Free energy of the spin-½ XYZ model on the stacked Lieb lattice with two types of bond at T = 10

The infinite stacked Lieb lattice has sites A, B and C in each cell (x,y,z). With a bare letter meaning cell 0, the bonds of type 1 are the translates of A–B, A–B(−1,0,0), A–C and A–C(0,−1,0); those of type 2 are the translates of A–A(0,0,1), B–B(0,0,1) and C–C(0,0,1). Each site has Pauli matrices X, Y, Z, and H is the sum of −XᵢXⱼ − 2 YᵢYⱼ − 3 ZᵢZⱼ over bonds of type 1 and −(1/2) XᵢXⱼ − YᵢYⱼ − (3/2) ZᵢZⱼ over bonds of type 2. Bound f = −T ln tr e^(−H/T) per site.

Bounds are rounded outwards (lower ones down, upper ones up). Gaps and their scale Δ come from the printed numbers, and Δ is rounded up.

Cover the lattice with copies of a tile of N sites. The product of their Gibbs states gives Nf ≤ −T ln tr e^(−H_tile/T) + ⟨cut bonds⟩ (Gibbs–Bogoliubov).

The tile 1 = A, 2 = B, 3 = C has these levels.
even number of ↓: on ↑↑↑, ↑↓↓, ↓↑↓, ↓↓↑, [−6, 0, 1, 1; 0, 6, −3, −3; 1, −3, 0, 0; 1, −3, 0, 0] gives −6.404, −1.822, 0, 8.226
odd number of ↓: on ↑↑↓, ↑↓↑, ↓↑↑, ↓↓↓, [0, 0, −3, 1; 0, 0, −3, 1; −3, −3, 6, 0; 1, 1, 0, −6] gives −6.404, −1.822, 0, 8.226
With them unrounded, the trace is 2e^(0.640382) + 2e^(0.18224) + 2 + 2e^(−0.82262) ≈ 9.0728, and the cut bonds average zero, so f ≤ −7.3509.

These are the bounds from the tiles found to keep the most squared coupling, with times that leave out that search.
N | bonds kept | f ≤ | time
3 | 2 of 7 | −7.3509 | <0.01 s
6 | 5 of 14 | −7.4515 | <0.01 s
9 | 8 of 21 | −7.4851 | 0.04 s

Now order the sites by z, then y, then x, then letter. Give each a shield, a few earlier sites, and let h be its bonds to earlier sites. By strong subadditivity, f is at least the mean over sites of ⟨h⟩ − T[S(site and shield) − S(shield)]. Each term alone is at least −T ln λmax(R), where R is e^(−h/T) traced over the site.
A has the earlier neighbours B(−1,0,0), C(0,−1,0), A(0,0,−1), and R has eigenvalues 2.034 (×2), 2.176 (×2), 2.318 (×2), 2.693 (×2). Its shield then grows by C(0,0,−1), B(0,0,−1).
B has the earlier neighbours A, B(0,0,−1), and R has eigenvalues 2.031, 2.122, 2.225, 2.287. Its shield then grows by C(1,−1,0), A(1,0,−1), C(1,0,−1).
C has the earlier neighbours A, C(0,0,−1), and R has eigenvalues 2.031, 2.122, 2.225, 2.287. Its shield then grows by A(0,1,−1), C(0,1,−1), B(0,1,−1).
So −(10/3) ln(2.693 × 2.287 × 2.287) gives f ≥ −8.82. The Markov entropy decomposition instead minimizes that mean over density matrices that agree wherever their images under H's symmetries overlap, with shields grown to k sites. Its gap to the best tiling's f ≤ −7.4851 is given relative to Δ = 1.11, the most that the best lower bound lets f lie below −T ln 2.
k | unknown averages | f ≥ | gap/Δ | time
2 | 30 | −8.5060 | 92% | 0.1 s
3 | 75 | −8.1493 | 60% | 0.1 s
4 | 303 | −8.0869 | 54% | 0.5 s
5 | 1011 | −8.0390 | 50% | 5 s

These are some uncertified averages in the density matrices that attain those bounds.
average | k = 2 | k = 3 | k = 5
⟨XX⟩ on A, B | 0.012 | 0.024 | 0.030
⟨YY⟩ on A, B | 0.115 | 0.139 | 0.145
⟨ZZ⟩ on A, B | 0.461 | 0.400 | 0.355
⟨XX⟩ on A, A(0,0,1) | 0.010 | 0.026 | 0.026
⟨YY⟩ on A, A(0,0,1) | 0.088 | 0.102 | 0.091
⟨ZZ⟩ on A, A(0,0,1) | 0.464 | 0.324 | 0.251
⟨XX⟩ on B, B(0,0,1) | 0.014 | 0.027 | 0.028
⟨YY⟩ on B, B(0,0,1) | 0.087 | 0.100 | 0.088
⟨ZZ⟩ on B, B(0,0,1) | 0.452 | 0.279 | 0.215

With translations as the only lattice symmetry, k = 3 gives −8.3259. For comparison, the high-temperature series −T ln 2 − (133/12)T⁻¹ + (35/4)T⁻² + (12985/288)T⁻³ is no bound. It is set beside the bounds on f here.
T | k = 3 ≥ | tiles ≤ | series
40 | −28.005 | −27.877 | −27.997
20 | −14.436 | −14.158 | −14.390
10 | −8.150 | −7.485 | −7.907
5 | −5.942 | −4.427 | −4.972
5/2 | −5.605 | −3.219 | −1.881